Bose–Bose mixture on the edge-centred diamond lattice at filling 1/4 + 1/4

Each site of the infinite edge-centred diamond lattice (a B site divides each bond of a diamond lattice of A sites) holds any number of bosons a and b, with n = n_a + n_b. An A site (1/3 of all) has 4 neighbours, and a B site has 2 neighbours.
H = −Σ_⟨ij⟩ K_ij + Σ u_i, with K_ij = a_i†a_j + b_i†b_j + h.c. and u = 8n_a(n_a − 1) + 8n_b(n_b − 1) − 4n_a n_b.
Bound e, the lowest energy per site at mean density ⟨n_a⟩ = 1/4 and ⟨n_b⟩ = 1/4.

Bounds and percentage ranges are rounded outwards (lower ends down, upper ends up). Gaps and other percentages come from the printed numbers.

Anderson's bound writes H as a sum of overlapping cluster Hamiltonians h, each at least its lowest level. A chemical potential handles the density: replacing u by v = u + 4n shifts e by 2. Each h conserves N = Σ n, so small N can be diagonalized (levels at or near the minimum are rounded down, to certified floors). For the tail of large N, h is bounded by a sum of one-site floors, since ±K_ij ≤ n_i + n_j, and minimizing over the composition gives u ≥ 3n² − 8n.
A bond, from A to B, has h = −K₁₂ + ¼v₁ + ½v₂. On |0, ab⟩, |b, a⟩, |a, b⟩, |ab, 0⟩ it is [2, −1, −1, 0; −1, 3, 0, −1; −1, 0, 3, −1; 0, −1, −1, 1]. For N = 0…4 the lowest levels, with their (N_a, N_b), are 0, 0.382 (1, 0), −0.0001 (1, 1), 1.259 (2, 1), 1.657 (2, 2). For whole n the floor is 0.75n² − 2n ≥ 2n − 5.25 on A and 1.5n² − 3n ≥ 2n − 4 on B, so h ≥ 2N − 9.25, which is at least 0.75 from N = 5 on. So e ≥ −2 + 4/3 × (−0.0001) ≥ −2.001.

For the star of bonds around an A site, let h be 0.88u + 2.6n at the centre, plus the mean of 1.38u + 4.12n − 3.16K over its 4 neighbours. For N = 0…7 the lowest levels, with their (N_a, N_b), are 0, 0.051 (1, 0), −0.71 (1, 1), −0.485 (2, 1), −0.7139 (2, 2), −0.348 (3, 2), −0.387 (3, 3), 0.173 (4, 3), and none is below 0.283 from there to N = 12. For whole n the floor is 2.64n² − 7.6n ≥ 3n − 10.64 on the centre and 1.035n² − 2.52n ≥ 3n − 7.245 on each of 4 tips, so h ≥ 3N − 39.62, which is at least −0.62 from N = 13 on.
For the star of bonds around a B site, let h be 0.31u + 0.95n at the centre, plus the mean of 0.06u + 0.205n − 0.42K over its 2 neighbours. For N = 0…5 the lowest levels, with their (N_a, N_b), are 0, 0.009 (1, 0), −0.0715 (1, 1), −0.036 (2, 1), −0.07 (2, 2), 0.142 (3, 2), and none is below 0.240 from there to N = 10. For whole n the floor is 0.93n² − 1.95n ≥ 0.45n − 1.47 on the centre and 0.09n² − 0.3475n ≥ 0.45n − 1.75 on each of 2 tips, so h ≥ 0.45N − 4.97, which is at least −0.02 from N = 11 on.
The stars add up to H with u replaced by u + 3.01n, so e ≥ −1.505 + 1/3 × (−0.7139) + 2/3 × (−0.0715) ≥ −1.791.

Trial states bound e from above. The best Gutzwiller product of one-site states that was found has probabilities P(0), P(1), … ≈ 0.488, 0.319, 0.187, 0.006, <0.001, … with |⟨a⟩| = 0.51 and |⟨b⟩| = 0.51 on A, and 0.698, 0.212, 0.089, 0.001, <0.001, … with |⟨a⟩| = 0.39 and |⟨b⟩| = 0.39 on B. From its unrounded amplitudes, on-site energy −0.42456 and hopping −1.06439 give e ≤ −1.488. Products of clusters of 2 and 1 sites, holding 1/4 of the bonds, give −1.508. Those of 3 sites, holding 1/2 of the bonds, give −1.531.

In the table, a cluster's bonds first have equal weights within a class, each with its share of its ends. Then each u, n_a, n_b and bond gets its own weight. The chemical potential is optimized for every entry. Sectors up to the listed N (lower for a row's smaller clusters) are certified one by one, on symmetric states, which hold the lowest level by Perron–Frobenius. An asterisk means that the tail's floor is reached, so a higher N could do better. Gaps from the reweighted bounds to −1.531 are relative to T = 1.07, the size of the hopping energy in the cluster product.
clusters | sites | N ≤ | states in the largest sector | e ≥ (equal) | e ≥ (reweighted) | gap | seconds
bonds | 2 | 18 | 100 | −2.001 | −2.001 | 44% | 0.6
pairs of adjacent bonds | 3, 3 | 8 | 117 | −1.890 | −1.849 | 30% | 0.5
stars | 5, 3 | 16 | 12604 | −1.818 | −1.790* | 24% | 24

For the stars, leaving the weights of n, of u or of the bonds unoptimized gives −1.808, −1.803 or −1.791. With all weights free, also making equivalent sites agree on every P(n) up to n = 4 gives −1.788. Thus −1.788 ≤ e ≤ −1.531, and the Gutzwiller bound is too high by 4.0% to 29% of T.

With the hopping scaled by s, using reweighted pairs of adjacent bonds:
s | e ≥ | Gutzwiller e ≤
1/4 | −1.069 | −0.999
1/2 | −1.268 | −1.044
3/4 | −1.541 | −1.238
5/4 | −2.174 | −1.765
3/2 | −2.509 | −2.057
2 | −3.193 | −2.668
As e is concave in s, the true hopping energy at s = 1 is at least (−3.193 + 1.531)/1 = −1.662 and at most (−1.531 + 1.069)/0.75 = −0.616.